Raising a lower bound a few operators at a time: 5 electrons in 4 orbitals of Mn(CH₃)₃⁺

Mn(CH₃)₃⁺, trigonal planar at the metal. Its heavy atoms lie in the xz plane. Bond lengths in Å: Mn–C10 2.02. We keep 5 electrons in 4 atom-centred combinations of ROHF/def2-SVP orbitals of the doublet, and freeze the other 46. They are 1 = d(Mn), 2 = sd(Mn→C10), 3 = sp(C10→Mn), 4 = dxy(Mn).

Let a_p and b_p remove an up and a down electron from orbital p, and E_pq = a_p†a_q + b_p†b_q. Then H = Σ h_pq E_pq + ½ Σ (pq|rs) (E_pq E_rs − δ_qr E_ps) is defined by these rounded integrals, with h_pq = h_qp and (pq|rs) = (qp|rs) = (rs|pq). Any others are set to zero. That can drop small repulsion integrals, apart from their mean field, which we add to h. With that and the rounding, this H is only a model of the active space. Energies are in millihartree.
h11 = −3382, h22 = −3002, h33 = −1983, h44 = −3421, h12 = −135, h13 = 42, h23 = −203, h24 = −1
(11|11) = 854, (11|22) = 677, (11|33) = 301, (11|44) = 812, (22|22) = 655, (22|33) = 327, (22|44) = 709, (33|33) = 653, (33|44) = 316, (44|44) = 882
(12|12) = 30, (14|14) = 28, (23|23) = 11, (24|24) = 26, (34|34) = 2
(11|12) = 36, (11|13) = −21, (22|12) = 34, (22|13) = −12, (22|23) = 7, (33|12) = 11, (33|13) = 5, (33|23) = 20, (44|12) = 51, (44|13) = −20, (44|23) = 3
(12|13) = −3, (14|24) = −9, (14|34) = −2

E₀ is the lowest energy of this finite-basis H for 5 electrons with total spin 1/2. ⟨H⟩ is linear in the moments γ_pq = ⟨E_pq⟩ and Γ(pq|rs) = ⟨E_pq E_rs⟩ − δ_qr γ_ps, the spin-free one- and two-electron reduced density matrices (RDMs). As H is real, we can take the state to be real, with γ_pq = γ_qp and Γ(pq|rs) = Γ(rs|pq) = Γ(qp|sr). Minimizing ⟨H⟩ over all values of the moments that meet a chosen set of necessary conditions is a semidefinite program, and gives a lower bound (the variational 2-RDM method, or bootstrap).

Our operators are the excitations E_pq, the triplet excitations M_pq = √6 b_p†a_q, the singlet pairs S_pq = b_q a_p + b_p a_q, the triplet pairs T_pq = √6 a_q a_p, the hole pairs S† and T†, and c_p = √2 a_p and c†. The square roots only clear fractions. Averaging a state over all directions of its spin leaves γ and Γ unchanged, so we always do so, for trial states too. Then γ and Γ determine the averages of our operators' products. Normal ordering gives
⟨E_pq†E_rs⟩ = δ_pr γ_qs + Γ(qp|rs)
⟨M_pq†M_rs⟩ = 3δ_pr γ_qs − Γ(qp|rs) − 2Γ(qs|rp)
⟨S_pq†S_rs⟩ = Γ(pr|qs) + Γ(ps|qr)
For holes, add 2δ_pq w_rs + 2δ_rs w_pq − δ_ps w_rq − δ_rq w_ps to each Γ(pq|rs), where w = δ − γ.

The N-representability conditions that we impose are:
- Sum rules, two for the number of electrons and one for the total spin: Σ γ_pp = 5, Σ_r Γ(pq|rr) = 4γ_pq and Σ Γ(pq|qp) = −4.
- Box bounds: 0 ≤ γ_pp ≤ 2, 0 ≤ Γ(pp|qq) ≤ 4, and any other γ is within ±1 and Γ within ±2.
- ⟨A†A⟩ ≥ 0 for each single operator A above.
- The square O†O has ⟨O†O⟩ ≥ 0 for every real combination O of the operators in a chosen basis, so that their moment matrix ⟨A†B⟩ is positive semidefinite. It has a block for each type of operator, and the constant 1 counts as type E. Complete blocks give the P (S, T), Q (S†, T†) and G (E, M) conditions.

This H is small enough to diagonalize, so we do that first. To make a trial state, we take the main kets of the exact lowest state, and optimize and round their amplitudes. This trial state, which we don't normalize, gives an upper bound. In its kets, pq creates the singlet pair a_p†b_q† + a_q†b_p†, pp creates a_p†b_p†, and a lone p creates a_p†.
ψ = 100|11 23 4⟩ + 70|11 33 4⟩ + 55|11 22 4⟩ + 9|11 24 3⟩ − 5|14 22 3⟩ − 3|22 33 4⟩ − 3|22 34 1⟩
Its energy is U ≈ −9687.547, and its correlation energy, counted from the determinant of its most occupied natural orbitals, is 36. The orbitals hold 2.00, 0.93, 1.07 and 1.00 electrons. By the gap we mean U minus the lower bound, and by a gain or loss a rise or fall of the lower bound. We also solve with complete blocks beforehand, and use that bound and E₀ to judge our progress and decide when to stop.

We start with an empty basis. The bound is then −10565.

At each step we look for single operators or small groups that would rule out the current minimizer, and shortlist them, mainly by cheap estimates that use ψ. We try each candidate by solving again, and keep the one that raises the bound most per operator. Those that we show or work through are picked afterwards: the winner, and a sample that favours large gains and violations. Choices are made before rounding, and ties or very near ties are broken arbitrarily. Gains, losses and computed bounds follow from the rounded gaps, so a very small gain or loss shows as zero. Moments, matrix entries, weights and other diagnostics are each rounded from unrounded values, so they can disagree in the last digits, or show as zero when small. Numbers are computed in floating point unless they are called proved. Proved bounds are rounded outwards, and the windows between them come from the printed numbers, as do percentages. By the minimizer we mean the optimal moments, taken near their analytic centre if they aren't unique.

The dual solution is a certificate: it writes ⟨H⟩ as the bound plus nonnegative terms, such as weighted squares. A term's slack is its value in ψ, so the slacks add up to the gap and show where the bound, or ψ, falls short. In a tight certificate, an operator's square can therefore have a large weight only if the operator nearly annihilates ψ. A certificate's split into squares isn't unique, so squares that we quote in different places can come from different splits.

Step 1. The gap is 877. We try 22 candidates, and show 11.
(a) The minimizer has Γ(11|13) = 2 (0.02 in ψ; coefficient −42 in ⟨H⟩, counting every term with this moment) and Γ(12|31) = 2 (−0.91 in ψ; coefficient −6 in ⟨H⟩). For A = M11, B = M31 and C = M32,
⟨A†A⟩ = 3γ11 − 3Γ(11|11) = 0.60
⟨A†B⟩ = −3Γ(11|13) = −6, ⟨B†B⟩ = 3γ11 − 2Γ(11|33) − Γ(13|31) = 2.40
⟨A†C⟩ = −Γ(11|23) − 2Γ(12|31) = −6, ⟨B†C⟩ = 3γ12 − 2Γ(12|33) − Γ(13|32) = −7, ⟨C†C⟩ = 3γ22 − 2Γ(22|33) − Γ(23|32) = 2.40
So O = A + B + C has ⟨O†O⟩ = −33, against 3.2 in ψ.
Adding M11, M31 and M32 would constrain Γ(12|33), Γ(11|13), Γ(12|31), Γ(11|23) and γ12, whose box-bound terms have slack 93 + 39 + 17 + 6 + 1 = 156. They gain 56.
(b) The minimizer has Γ(13|33) = −2 (0.00 in ψ; coefficient 10 in ⟨H⟩), Γ(11|33) = 1.80, Γ(13|31) = −0.60 and Γ(33|33) = 0. For O = S33 + 0.9 S13,
⟨O†O⟩ = 2Γ(33|33) + 0.81[Γ(11|33) + Γ(13|31)] + 3.6Γ(13|33) = 0.00 + 0.97 − 7.20 = −6.23, against 1.6 in ψ.
Adding S13 and S33 would constrain Γ(13|33), whose box-bound term has slack 65. They gain 66.
(c) The minimizer has Γ(14|14) = −2 (0.00 in ψ; coefficient 28 in ⟨H⟩), Γ(24|24) = −2 (0.00 in ψ; coefficient 26 in ⟨H⟩), Γ(12|12) = −2 (−0.02 in ψ; coefficient 30 in ⟨H⟩), γ11 = 1.80, γ22 = 1.20, γ44 = 1, Γ(11|11) = 1.60, Γ(22|22) = 1.20 and Γ(44|44) = 0. For O = S11† + S44† + 0.9 S22†,
⟨O†O⟩ = [4 − 4γ11 + 2Γ(11|11)] + [4 − 4γ44 + 2Γ(44|44)] + 0.81[4 − 4γ22 + 2Γ(22|22)] + 4Γ(14|14) + 3.6Γ(12|12) + 3.6Γ(24|24) = 0.00 + 0.00 + 1.30 − 8.00 − 7.20 − 7.20 = −21.10, against 0.5 in ψ.
Adding S11†, S22† and S44† would constrain Γ(12|12), Γ(14|14) and Γ(24|24), whose box-bound terms have slack 60 + 56 + 52 = 168. They gain 164.
Gains from other candidates: E12 and E21 → 47; E12 and E33 → 66; M12 and M21 → 50; M13 and M33 → 62; M31, M32 and M33 → 141; S11, S22 and S44 → 126; S12† and S44† → 36; S13† and S33† → 94.
We keep S11†, S22† and S44†.

Step 2. The gap is 713. We try 22 candidates, and show 11.
Terms with most slack, taking at most one from each block: 46(2 − Γ(12|33)) has 93; 34(2 + Γ(12|44)) has 68.
(a) The minimizer has Γ(23|33) = −2 (0.51 in ψ; coefficient 40 in ⟨H⟩) and Γ(13|33) = −2 (0.00 in ψ; coefficient 10 in ⟨H⟩). For A = M31, B = M33 and C = M32,
⟨A†A⟩ = 3γ11 − 2Γ(11|33) − Γ(13|31) = 2.28
⟨A†B⟩ = 3γ13 − 3Γ(13|33) = 9, ⟨B†B⟩ = 3γ33 − 3Γ(33|33) = 3
⟨A†C⟩ = 3γ12 − 2Γ(12|33) − Γ(13|32) = −7, ⟨B†C⟩ = 3γ23 − 3Γ(23|33) = 9, ⟨C†C⟩ = 3γ22 − 2Γ(22|33) − Γ(23|32) = 2.52
So O = A − B + 0.9C has ⟨O†O⟩ = −39, against 3.0 in ψ.
Adding M31, M32 and M33 would constrain Γ(12|33), Γ(13|33), γ23, Γ(23|33) and 2 more, whose box-bound terms have slack 93 + 65 + 26 + 22 + 7 = 213. They gain 142.
(b) The minimizer has Γ(34|34) = −2 (0.00 in ψ; coefficient 2 in ⟨H⟩), γ33 = 1, γ44 = 1, Γ(33|33) = 0 and Γ(44|44) = 0.02. For O = S33† + S44†,
⟨O†O⟩ = [4 − 4γ33 + 2Γ(33|33)] + [4 − 4γ44 + 2Γ(44|44)] + 4Γ(34|34) = 0.00 + 0.04 − 8.00 = −7.96, against 0.46 in ψ.
Adding S33† would constrain Γ(23|23) and Γ(34|34), whose box-bound terms have slack 25 + 4 = 29. It gains 26.
Gains from other candidates: E12, E13 and E33 → 129; E12 and E33 → 67; E12 and E44 → 51; M13, M32 and M33 → 117; M22 and M32 → 46; M31 and M33 → 58; M32 and M33 → 54; S13 and S33 → 67; S12† → 46.
We keep M31, M32 and M33.

Step 3. The gap is 571. We try 23 candidates.
The off-diagonal moments that lower the minimizer's energy most, relative to ψ, are γ12 = 1 (−0.03 in ψ; coefficient −270 in ⟨H⟩), Γ(12|44) = −2 (−0.03 in ψ; coefficient 102 in ⟨H⟩) and Γ(11|13) = 2 (0.02 in ψ; coefficient −42 in ⟨H⟩).
As a check, we then solve for each operator not yet in block M, with these gains: M11 → 35; M12 → 20; M13 → 3; M14 → 0; M21 → 34; M22 → 4; M23 → 20; M24 → 0; M34 → 0; M41 → 0; M42 → 0; M43 → 0; M44 → 8.
And for each not yet in block S†: S12† → 53; S13† → 32; S14† → 0; S23† → 19; S24† → 0; S33† → 26; S34† → 0.
The best of these is also the best of our candidates. We keep S12†, which puts a singlet pair into d(Mn) and sd(Mn→C10). Since S12† puts an electron into the nearly full d(Mn), it nearly annihilates ψ, and its square averages to about 0 there. The new certificate has S12† in the square of S12† − 0.39 S44† − 0.32 S22† − 0.23 S11†, with weight 11, and its cross terms with S12† supply all of the coefficient −18 of Γ(14|24) in ⟨H⟩.

Step 4. The gap is 518. We try 22 candidates, and show 8.
Slack in each block or other part of the certificate, leaving out any that rounds to zero: box bounds 374, single operators 116, M 27, S† 1.
Terms with most slack: 37(2 − Γ(12|33)) has 75; the square of S33† with weight 95 has 44.
(a) The minimizer has Γ(12|31) = 2 (−0.91 in ψ; coefficient −6 in ⟨H⟩), γ11 = 1.89, γ22 = 1.12, Γ(11|11) = 1.78, Γ(11|23) = 2, Γ(22|33) = 0.57 and Γ(23|32) = 0.21. For O = M11 + 0.9 M32,
⟨O†O⟩ = [3γ11 − 3Γ(11|11)] + 0.81[3γ22 − 2Γ(22|33) − Γ(23|32)] − 1.8[Γ(11|23) + 2Γ(12|31)] = 0.33 + 1.63 − 10.80 = −8.84, against 0.57 in ψ.
Adding M11 would constrain Γ(11|13), Γ(12|31) and Γ(11|23), whose box-bound terms have slack 21 + 17 + 3 = 41. It gains 38.
(b) The minimizer has Γ(23|23) = −2 (0.29 in ψ; coefficient 11 in ⟨H⟩) and γ33 = 1. For O = M23 − M32,
⟨O†O⟩ = [3γ33 − 2Γ(22|33) − Γ(23|32)] + [3γ22 − 2Γ(22|33) − Γ(23|32)] + 6Γ(23|23) = 1.65 + 2.01 − 12.00 = −8.34, against 3.6 in ψ.
Adding M23 would constrain Γ(23|23), whose box-bound term has slack 25. It gains 22.
(c) The minimizer has Γ(14|34) = 2 (0.00 in ψ; coefficient −4 in ⟨H⟩). For A = S13† and B = S44†,
⟨A†A⟩ = 2 − γ11 − γ33 + Γ(11|33) + Γ(13|31) = 0
⟨A†B⟩ = 2Γ(14|34) = 4, ⟨B†B⟩ = 4 − 4γ44 + 2Γ(44|44) = 0.03
So O = A − B has ⟨O†O⟩ = −8.0, against less than 0.01 in ψ.
Adding S13† would constrain γ23, Γ(11|13), Γ(12|31), Γ(14|34) and Γ(11|23), whose box-bound terms have slack 30 + 21 + 17 + 8 + 3 = 79. It gains 50.
Gains from other candidates: E12 and E33 → 52; M13 → 0; M22 → 8; M44 → 7; T14† and T24† → 71.
We keep S13†, which puts a singlet pair into d(Mn) and sp(C10→Mn). Since S13† puts an electron into the nearly full d(Mn), it nearly annihilates ψ, and its square averages to only 0.0024 there. The new certificate has S13† in the square of S11† + 0.75 S12† − 0.4 S13† + 0.25 S44†, with weight 10, and its cross terms with S13† supply −16 of the coefficient −42 of Γ(11|13) in ⟨H⟩.

Step 5. The gap is 468. We try 22 candidates, and show 12.
(a) The minimizer has Γ(13|32) = −2 (0.06 in ψ; coefficient 0 in ⟨H⟩) and Γ(13|33) = −0.70 (0.00 in ψ; coefficient 10 in ⟨H⟩). For A = M21, B = M31 and C = M33,
⟨A†A⟩ = 3γ11 − 2Γ(11|22) − Γ(12|21) = 1.40
⟨A†B⟩ = −2Γ(11|23) − Γ(12|31) = −3.44, ⟨B†B⟩ = 3γ11 − 2Γ(11|33) − Γ(13|31) = 2.03
⟨A†C⟩ = −Γ(12|33) − 2Γ(13|32) = 2, ⟨B†C⟩ = 3γ13 − 3Γ(13|33) = 1.37, ⟨C†C⟩ = 3γ33 − 3Γ(33|33) = 3
So O = A + 0.9B − 0.6C has ⟨O†O⟩ = −5.9, against 1.4 in ψ.
Adding M21 would constrain Γ(12|33), Γ(13|32) and Γ(11|23), whose box-bound terms have slack 74 + 27 + 1 = 102. It gains 24.
(b) The minimizer has Γ(12|13) = 2 (0.02 in ψ; coefficient −6 in ⟨H⟩) and Γ(12|44) = −2 (−0.03 in ψ; coefficient 102 in ⟨H⟩). For A = E21, B = E13, C = E44 and D = E33,
⟨A†A⟩ = γ11 + Γ(12|21) = 0.66
⟨A†B⟩ = Γ(12|13) = 2, ⟨B†B⟩ = γ33 + Γ(13|31) = 0.64
⟨A†C⟩ = Γ(12|44) = −2, ⟨B†C⟩ = Γ(13|44) = 2, ⟨C†C⟩ = γ44 + Γ(44|44) = 1.00
⟨A†D⟩ = Γ(12|33) = 2, ⟨B†D⟩ = Γ(13|33) = −0.70, ⟨C†D⟩ = Γ(33|44) = 1.66, ⟨D†D⟩ = γ33 + Γ(33|33) = 1
So O = A − 0.9B + 0.9C − 0.8D has ⟨O†O⟩ = −14, against 1.2 in ψ.
Adding E13, E21, E33 and E44 would constrain Γ(12|33), Γ(12|44), Γ(13|44) and Γ(12|13), whose box-bound terms have slack 74 + 35 + 28 + 12 = 149. They gain 184.
Gains from other candidates: E12 and E33 → 51; E14 and E24 → 30; M12 → 22; M13 → 3; M23 → 20; S23† → 24; S33† → 30; T13 and T23 → 53; T13† and T23† → 43; T14† and T24† → 72.
We keep E13, E21, E33 and E44. To see why E44 and E33 go together, note that E44|11 23 4⟩ = E33|11 23 4⟩. So this ket of ψ is annihilated by E44 − E33. Its square averages to 0.30 in ψ, against 1.0 for E44 alone. The new certificate has E33 in the square of E33 − 0.67 E44 − 0.47 E21 + 0.07 E13, with weight 42, and its cross terms with E33 supply 5.5 of the coefficient 10 of Γ(13|33) in ⟨H⟩.

In tables, O combines the new operators, and perhaps some already in the basis, so that its square has a negative average at the minimizer.

Step 6. The gap is 283.7. We try 26 candidates, and show 8.
Terms with most slack: the square of S33† with weight 106 has 49; 18(2 − Γ(14|42)) has 36; 330(1 − γ23) has 31.
Off the diagonal, the energy is lowered most by Γ(11|13) = 1.12 (0.02 in ψ; coefficient −42 in ⟨H⟩), Γ(13|22) = 1.79 (0.03 in ψ; coefficient −24 in ⟨H⟩), γ23 = 1 (0.91 in ψ; coefficient −406 in ⟨H⟩) and Γ(14|42) = 2 (0.02 in ψ; coefficient −18 in ⟨H⟩).
add | O | ⟨O†O⟩ | in ψ | gain
E11, E23, E32 | E23 + 0.9 E32 − 0.8 E11 | −7.0 | 0.64 | 190.7
M12, M21, M44 | M44 + 0.9 M31 + 0.8 M21 + 0.4 M12 | −19 | 3.4 | 58.8
M21 | M21 + 0.9 M31 − 0.7 M33 | −9.4 | 1.7 | 27.0
M21, M44 | M31 + M44 + 0.9 M21 | −18 | 3.5 | 55.7
M23 | M23 − 0.9 M32 | −6.6 | 3.3 | 20.4
M42 | M33 − 0.9 M32 + 0.6 M42 | −0.62 | 1.0 | 0.0
S22, S33 | S33 + 0.7 S22 | −4.3 | 1.8 | 21.5
S33† | S33† + S44† | −7.8 | 0.46 | 35.4
We keep E11, E23 and E32. Note that E33|11 23 4⟩ = 0.5 E11|11 23 4⟩. So this ket of ψ is annihilated by E33 − 0.5 E11. Its square averages to 0.30 in ψ, against 1.4 for E33 alone. The new certificate has E11 in the square of E33 − 0.39 E11 − 0.35 E44 + 0.05 E13 + …, with weight 197, and its cross terms with E11 supply −7.4 of the coefficient −42 of Γ(11|13) in ⟨H⟩.

Step 7. The gap is 93.0. We try 25 candidates, and show 7.
Slack by part: box bounds 50, single operators 10, E 26, M 1, S† 6.
Terms with most slack: 18(2 − Γ(14|42)) has 36; the square of E33 − 0.71 E32 − 0.26 E23 − 0.16 E21 + … with weight 88 has 18.
Off the diagonal, the energy is lowered most by Γ(12|44) = −0.51 (−0.03 in ψ; coefficient 102 in ⟨H⟩), Γ(14|42) = 2 (0.02 in ψ; coefficient −18 in ⟨H⟩), Γ(11|12) = −0.26 (−0.03 in ψ; coefficient 72 in ⟨H⟩) and Γ(12|22) = −0.24 (−0.03 in ψ; coefficient 68 in ⟨H⟩).
add | O | ⟨O†O⟩ | in ψ | gain
E12 | E12 + 0.7 E32 − 0.5 E33 | −1.0 | 0.17 | 6.7
M12, M21, M44 | M44 + 0.8 M12 + 0.8 M31 + 0.7 M21 | −15 | 3.3 | 41.3
M12, M44 | M12 + 0.7 M44 | −3.4 | 1.5 | 32.1
M13, M21, M44 | M13 + 0.9 M44 + 0.6 M21 | −9.0 | 3.5 | 35.6
M22 | M32 + 0.7 M22 − 0.2 M31 | −0.24 | 0.20 | 0.2
S14, S24 | S24 − 0.7 S14 | −1.6 | 0.87 | 16.3
S33† | S33† + S44† | −7.5 | 0.46 | 4.4
We keep M12 and M44. The new certificate has M44 in the square of M12 + 0.54 M44 + 0.22 M31 − 0.1 M33, with weight 8.3, and its cross terms with M44 supply all of the coefficient −18 of Γ(14|42) in ⟨H⟩.

If a square averages to −v at the minimizer, forcing it up to zero should raise the bound by about kv²/2, where k is its stiffness. A new operator often gains more than that, since it allows other squares too. One extra solve gives the stiffness of every square: 1/k = gᵀ(∇²Φ)⁻¹g, where g is the gradient of that average with respect to the independent moments, and Φ = −μ Σ log det is the interior-point solver's barrier, summed over the blocks and scalar inequalities, at the central path's point with μ = gap/200. These estimates can be a poor guide, so we leave them out at steps where box bounds account for much of the gap.

Step 8. The gap is 60.9. We try 24 candidates, and show 8.
Slack by part: box bounds 6, single operators 12, E 25, M 11, S† 7.
Terms with most slack: the square of E33 − 0.73 E32 − 0.28 E23 − 0.14 E44 + … with weight 83 has 17; the square of S24† with weight 22 has 10.
Off the diagonal, the energy is lowered most by Γ(12|44) = −0.45 (−0.03 in ψ; coefficient 102 in ⟨H⟩), Γ(11|12) = −0.24 (−0.03 in ψ; coefficient 72 in ⟨H⟩), Γ(14|42) = 0.82 (0.02 in ψ; coefficient −18 in ⟨H⟩) and Γ(24|42) = −1.07 (−0.56 in ψ; coefficient 26 in ⟨H⟩).
add | lowest eigenvector of the enlarged matrix | eigenvalue −v | eigenvector's square in ψ | k | kv²/2 | gain
E12 | 0.7 E12 − 0.4 E33 + 0.3 E44 − 0.3 E23 + … | −0.44 | 0.035 | 51 | 4.9 | 9.8
M21 | 0.6 M31 + 0.6 M21 + 0.4 M44 + 0.3 M32 + … | −1.5 | 0.79 | 3.8 | 4.3 | 9.2
M23 | 0.7 M23 + 0.5 M33 − 0.5 M32 + 0.3 M44 + … | −0.90 | 0.36 | 12 | 4.9 | 16.4
M34 | 0.8 M32 − 0.5 M34 − 0.3 M33 + 0.1 M31 + … | −0.51 | 0.38 | 0.059 | <0.1 | 0.0
M34, M43 | 0.7 M34 − 0.7 M43 − 0.1 M32 + … | −5.0 | 1.4 | 0.32 | 4.0 | 3.3
S23† | 0.6 S11† + 0.6 S22† + 0.4 S23† + 0.3 S12† + … | −0.25 | 0.003 | 15 | 0.5 | 1.1
S33† | 0.7 S44† + 0.7 S33† + 0.03 S22† + … | −3.9 | 0.25 | 3.5 | 27 | 4.1
T12†, T13† | 0.8 T13† + 0.6 T12† | −0.43 | <0.001 | 15 | 1.4 | 2.1
We keep M23, which moves an electron from sp(C10→Mn) to sd(Mn→C10) and flips its spin. The operator M23 + 1.1 M33 puts an electron into the bonding combination of sd(Mn→C10) and sp(C10→Mn), φ2 + 1.1φ3 (where φ_p is orbital p), which already holds 1.91 electrons. So its square averages to only 0.31 in ψ, against 1.1 for M23 alone. The new certificate has M23 in the square of M23 + 0.98 M33 − 0.46 M32 + 0.12 M12 + …, with weight 20.

Step 9. The gap is 44.5. We try 23 candidates, and show 10.
Slack by part: box bounds 6.0, single operators 9.9, E 12.9, M 13.1, S† 2.6.
Terms with most slack: the square of M12 − 0.47 M33 + 0.45 M32 + 0.44 M44 + … with weight 9.1 has 10; the square of E33 − 0.53 E44 − 0.47 E32 − 0.41 E13 + … with weight 29 has 8.
(a) The minimizer has Γ(22|23) = 0.14 (0.40 in ψ; coefficient 14 in ⟨H⟩), γ22 = 0.87, γ23 = 0.91, γ33 = 1.10, Γ(22|22) = 0.34, Γ(22|33) = 0.69 and Γ(23|32) = 0.63. For O = M23 − 0.9 M22,
⟨O†O⟩ = [3γ33 − 2Γ(22|33) − Γ(23|32)] + 0.81[3γ22 − 3Γ(22|22)] − 1.8[3γ23 − 3Γ(22|23)] = 1.29 + 1.29 − 4.16 = −1.58, against 0.08 in ψ.
Adding M22 would give the enlarged matrix the lowest eigenvalue −1.7, whose eigenvector's square has stiffness 8.9, which suggests a gain of 13. It gains 14.7.
(b) The minimizer has Γ(12|23) = −0.73 (−0.02 in ψ; coefficient 0 in ⟨H⟩), Γ(12|21) = −0.80, Γ(12|33) = 0.07, Γ(23|33) = 0.55 and Γ(33|33) = 0.39. For O = E12 + 0.8 E32 − 0.6 E33,
⟨O†O⟩ = [γ22 + Γ(12|21)] + 0.64[γ22 + Γ(23|32)] + 0.36[γ33 + Γ(33|33)] + 1.6Γ(12|23) − 1.2Γ(12|33) − 0.96[γ23 + Γ(23|33)] = 0.07 + 0.96 + 0.54 − 1.17 − 0.08 − 1.40 = −1.08, against 0.21 in ψ.
Adding E12 would give eigenvalue −0.68 and stiffness 67, so we expect 15. It gains 12.8.
Gains from other candidates: E22 → 3.4; E24 → 0.0; M14 → 0.0; M34 and M43 → 4.9; M42 → 0.0; S33 and S44 → 3.1; S33† → 3.8; T13† and T23† → 6.8.
We keep M22, which flips the spin in sd(Mn→C10). The operator M22 − 0.9 M23 takes an electron from the antibonding combination of sd(Mn→C10) and sp(C10→Mn), φ2 − 0.9φ3, which holds only 0.09 electrons. So its square averages to only 0.26 in ψ, against 2.1 for M22 alone. The new certificate has M22 in the square of M22 − 0.94 M23 − 0.51 M44 − 0.48 M12 + …, with weight 5.9, and its cross terms with M22 supply 17 of the coefficient 68 of Γ(12|22) in ⟨H⟩.

Step 10. The gap is 29.84. We try 22 candidates, and show 6.
Terms with most slack: the square of M12 − 0.97 M22 + 0.64 M44 + 0.6 M23 + … with weight 5.0 has 9; the square of E33 − 0.41 E32 − 0.32 E44 − 0.3 E11 + … with weight 160 has 5.
Off the diagonal, the energy is lowered most by Γ(12|44) = −0.27 (−0.03 in ψ; coefficient 102 in ⟨H⟩), Γ(14|42) = 0.56 (0.02 in ψ; coefficient −18 in ⟨H⟩), γ12 = 0.001 (−0.028 in ψ; coefficient −270 in ⟨H⟩) and Γ(13|22) = 0.28 (0.03 in ψ; coefficient −24 in ⟨H⟩).
add | eigenvector | −v | in ψ | k | kv²/2 | gain
E12 | 0.7 E12 + 0.4 E32 − 0.4 E33 − 0.2 E13 + … | −0.61 | 0.051 | 100 | 19 | 8.82
E31 | 0.5 E21 + 0.4 E13 + 0.4 E31 + 0.3 E44 + … | −0.15 | 0.20 | 0.80 | 0.01 | 0.61
M21 | 0.7 M31 + 0.5 M21 + 0.3 M44 − 0.3 M22 + … | −0.89 | 0.58 | 13 | 5.1 | 8.27
M34, M43 | 0.7 M43 − 0.7 M34 + 0.3 M23 + 0.1 M32 + … | −5.1 | 1.3 | 0.28 | 3.6 | 5.11
S33, S44 | 0.7 S44 + 0.7 S33 | −3.3 | 0.37 | 5.7 | 31 | 3.29
S33† | 0.7 S44† + 0.7 S33† − 0.08 S22† + 0.03 S12† + … | −3.8 | 0.16 | 6.9 | 50 | 9.50
We keep S33†, which puts a singlet pair into sp(C10→Mn). Note that S33†|11 22 4⟩ = S22†|11 33 4⟩. These kets have amplitudes 55 and 70 in ψ, so they cancel in S33† − 0.79 S22†. Its square averages to less than 0.0001 in ψ, against 0.46 for S33† alone. The new certificate has S33† in the square of S33† − 0.84 S22† + 0.17 S13† + 0.022 S44† + …, with weight 23, and its cross terms with S33† supply all of the coefficient 2 of Γ(34|34) in ⟨H⟩.

Step 11. The gap is 20.34. We try 23 candidates, and show 9.
Terms with most slack: the square of M22 − 0.68 M23 − 0.67 M12 − 0.41 M44 + … with weight 11 has 8; the square of E33 − 0.37 E32 − 0.34 E44 − 0.33 E11 + … with weight 229 has 5.
add | eigenvector | −v | in ψ | k | kv²/2 | gain
E12 | 0.7 E12 − 0.5 E33 + 0.3 E32 − 0.3 E13 + … | −0.36 | 0.026 | 55 | 3.6 | 5.15
E22 | 0.7 E22 − 0.5 E13 − 0.4 E23 − 0.2 E44 + … | −0.064 | 0.060 | 92 | 0.19 | 1.93
E42 | 0.7 E42 − 0.6 E44 + 0.3 E32 + 0.2 E23 + … | −1.6 | 0.35 | 0.11 | 0.14 | 0.33
M13 | 0.8 M13 + 0.4 M44 + 0.2 M23 − 0.2 M22 + … | −1.0 | 0.60 | 3.0 | 1.5 | 6.16
M42 | 0.7 M22 + 0.6 M42 + 0.4 M33 − 0.09 M23 + … | −2.3 | 0.69 | 0.015 | 0.04 | 0.00
M43 | 0.8 M23 + 0.6 M43 + 0.2 M33 − 0.2 M22 + … | −1.3 | 0.55 | 0.018 | 0.02 | 0.00
S14†, S24†, S34† | 0.7 S14† − 0.6 S34† − 0.5 S24† | −0.73 | 0.027 | 8.1 | 2.2 | 4.60
T14†, T24† | T14† + 0.3 T24† | −0.16 | 0.16 | 120 | 1.5 | 2.07
T14†, T34† | 0.8 T14† + 0.5 T34† | −0.73 | 0.35 | 7.8 | 2.1 | 2.35
We keep M13, which moves an electron from sp(C10→Mn) to d(Mn) and flips its spin. The new certificate has M13 in the square of M23 + 0.9 M13 + 0.64 M32 + 0.11 M44 + …, with weight 8.9, and its cross terms with M13 supply −3.6 of the coefficient −4 of Γ(14|43) in ⟨H⟩.

Step 12. The gap is 14.18. We try 23 candidates, and show 9.
Terms with most slack: the square of M12 − 0.78 M22 + 0.54 M44 + 0.51 M23 + … with weight 8.7 has 6.8; the square of S11† + 0.96 S44† − 0.93 S12† + 0.52 S22† + … with weight 16 has 2.2; the square of E33 − 0.41 E44 − 0.34 E32 − 0.33 E11 + … with weight 204 has 2.1.
add | eigenvector | −v | in ψ | k | kv²/2 | gain
E12 | 0.8 E12 − 0.5 E13 − 0.2 E33 + 0.2 E44 + … | −0.31 | 0.007 | 46 | 2.2 | 2.98
E42 | 0.7 E42 − 0.6 E44 + 0.3 E32 + 0.2 E23 + … | −1.6 | 0.33 | 0.073 | 0.09 | 0.43
M24 | 0.6 M44 + 0.6 M24 + 0.3 M33 + 0.3 M12 + … | −1.4 | 1.8 | 0.0091 | 0.01 | 0.00
M42 | 0.7 M22 + 0.6 M42 + 0.4 M33 − 0.1 M23 + … | −2.4 | 0.69 | 0.011 | 0.03 | 0.00
S14†, S24† | 0.8 S14† − 0.6 S24† | −0.32 | 0.14 | 120 | 6.1 | 4.98
S14†, S24†, S34† | 0.7 S14† − 0.6 S24† − 0.4 S34† | −0.54 | 0.016 | 87 | 13 | 5.25
T12†, T13† | 0.8 T13† + 0.6 T12† | −0.50 | <0.001 | 11 | 1.4 | 0.86
T12†, T14† | 0.8 T14† + 0.7 T12† | −1.8 | <0.01 | 0.026 | 0.04 | 0.00
T14†, T24† | 0.9 T14† + 0.3 T24† | −0.17 | 0.19 | 120 | 1.7 | 2.79
We keep E12, which moves an electron from sd(Mn→C10) to d(Mn). The new certificate has E12 in the square of E12 − 0.57 E33 + 0.39 E11 − 0.1 E13 + …, with weight 26, and its cross terms with E12 supply −5.2 of the coefficient −6 of Γ(12|31) in ⟨H⟩.

Step 13. The gap is 11.20. We try 22 candidates, and show 9.
add | eigenvector | −v | in ψ | k | kv²/2 | gain
E22 | 0.6 E12 − 0.6 E22 − 0.4 E32 + 0.3 E11 + … | −0.036 | 0.011 | 1000 | 0.65 | 1.08
E42 | 0.8 E42 − 0.5 E44 + 0.2 E32 + 0.2 E23 + … | −1.5 | 0.40 | 0.067 | 0.08 | 0.49
M11 | 0.6 M33 + 0.5 M11 − 0.4 M32 + 0.4 M23 + … | −0.17 | 0.013 | 130 | 1.9 | 2.79
M42 | 0.7 M22 + 0.6 M42 + 0.4 M33 − 0.1 M23 + … | −2.4 | 0.67 | 0.0085 | 0.02 | 0.00
M43 | 0.8 M23 + 0.6 M43 − 0.2 M22 + 0.2 M33 + … | −1.3 | 0.56 | 0.010 | 0.01 | 0.00
S14†, S24† | 0.8 S14† − 0.6 S24† | −0.36 | 0.15 | 150 | 10 | 5.50
T12, T13 | 0.7 T12 − 0.7 T13 | −0.069 | 0.27 | 58 | 0.14 | 0.10
T12†, T14† | 0.7 T14† + 0.7 T12† | −1.8 | <0.01 | 0.021 | 0.03 | 0.00
T14†, T24† | T14† + 0.3 T24† | −0.12 | 0.14 | 210 | 1.5 | 2.19
We keep M11, which flips the spin in d(Mn).

Step 14. The gap is 8.41. We try 22 candidates, and show 10.
Terms with most slack: the square of M12 + 0.4 M23 + 0.33 M44 − 0.28 M22 + … with weight 15 has 3.9; 2.0(1 − γ24) has 2.0.
Off the diagonal, the energy is lowered most by Γ(14|42) = 0.33 (0.02 in ψ; coefficient −18 in ⟨H⟩), Γ(12|44) = −0.07 (−0.03 in ψ; coefficient 102 in ⟨H⟩) and Γ(24|42) = −0.65 (−0.56 in ψ; coefficient 26 in ⟨H⟩).
add | eigenvector | −v | in ψ | k | kv²/2 | gain
E24 | 0.7 E24 + 0.4 E32 − 0.4 E44 − 0.4 E33 + … | −0.73 | 0.39 | 0.038 | 0.01 | 0.00
E42 | 0.7 E42 − 0.6 E44 + 0.2 E32 + 0.2 E23 + … | −1.6 | 0.36 | 0.050 | 0.06 | 0.32
M14 | 0.7 M12 − 0.7 M14 + 0.1 M44 + … | −0.86 | 0.044 | 0.0083 | <0.01 | 0.00
M21 | 0.4 M31 + 0.4 M21 + 0.4 M23 + 0.4 M33 + … | −0.072 | 0.36 | 26 | 0.07 | 0.43
M24 | 0.6 M24 + 0.5 M44 + 0.4 M11 + 0.3 M33 + … | −1.6 | 1.5 | 0.0063 | 0.01 | 0.00
M42 | 0.6 M42 + 0.6 M22 + 0.4 M33 + 0.2 M11 + … | −2.5 | 0.65 | 0.0068 | 0.02 | 0.00
S14†, S24† | 0.9 S14† − 0.5 S24† | −0.18 | 0.10 | 130 | 2.1 | 2.86
S14†, S24†, S34† | 0.7 S14† − 0.5 S24† − 0.4 S34† | −0.37 | 0.013 | 60 | 4.1 | 3.62
S23† | 0.5 S23† + 0.5 S11† + 0.4 S44† + 0.4 S22† + … | −0.14 | 0.001 | 0.030 | <0.01 | 0.62
T14†, T34† | T14† + 0.2 T34† | −0.071 | 0.066 | 150 | 0.38 | 0.74
We keep S14† and S24†.

With 25 operators added, the bound is −9693.10 and the gap is 5.55. We stop here to keep the program small.

Gains from completing one block: E → 3.10; M → 2.27; S → 2.03; S† → 1.41; T → 0.00; T† → 0.95.
Completing every block, which gives all of P, Q and G, would leave a gap of 0.981. Adding the T1 and T2 conditions as well, ⟨O†O + OO†⟩ ≥ 0 for every cubic O, would leave 0.127.

A cheaper search takes the candidate with the highest score per operator at each step, without trying the others. Let −v be the lowest eigenvalue that the candidate's block would have at the minimizer, and s the average in ψ of that eigenvector's square. To offset the factors √6, we divide the violations in blocks M, T and T† by 3 before comparing them. From the same start, each score picks up to 15 operators, and stops sooner if it finds no candidate that fits. These are its picks, and the gap after each:
By the violation v: S13† and S33† → 783; S23† → 704; S44† → 692; S22† → 608; S11† → 461; S12† → 398; S14† and S34† → 383; E12, E21, E33 and E44 → 207.6; S24† → 173.8; E23 → 151.4.
By the relative violation v/(v + s): S12† and S44† → 841; S11† → 779; S13† → 726; S33† → 634; S23† → 543; S22† → 398; T12† and T13† → 398; T14† → 398; T23† → 306; S14† → 306; S34† → 294.0; S24† → 282.1; T34† → 280.7.
By their product v²/(v + s): S23† and S33† → 799; S13† → 704; S44† → 692; S22† → 608; S11† → 461; S12† → 398; S14† and S34† → 383; E12, E33 and E44 → 215.2; E13 → 197.9; S24† → 170.1; E32 → 57.9.
The search above left 93.0 after 15 operators.

The sum-of-squares certificate for the conditions that we chose, rounded to rational numbers and verified in exact arithmetic, proves E₀ ≥ −9693.10. These are some of its main squares:
weight | operator | slack
170 | E33 − 0.39 E44 − 0.35 E32 − 0.33 E11 + … | 0.5
47 | M32 + 0.56 M22 − 0.54 M23 − 0.42 M33 + … | 0.3
35 | S33† − 0.75 S22† + 0.19 S12† − 0.17 S13† + … | 0.04
19 | M23 − 0.74 M22 + 0.24 M13 + 0.1 M44 + … | 0.4
8.6 | M13 + 0.19 M11 + 0.16 M22 + 0.16 M33 + … | 0.4
5.8 | M12 + 0.17 M33 + 0.12 M22 + 0.11 M31 + … | 0.2

With the trial state, we have proved −9693.10 ≤ E₀ ≤ −9687.54, a window of 5.56, or 15% of ψ's correlation energy. Our earlier diagonalization gave E₀ ≈ −9687.64, so the lower bound is off by 5.46 and the upper by 0.10.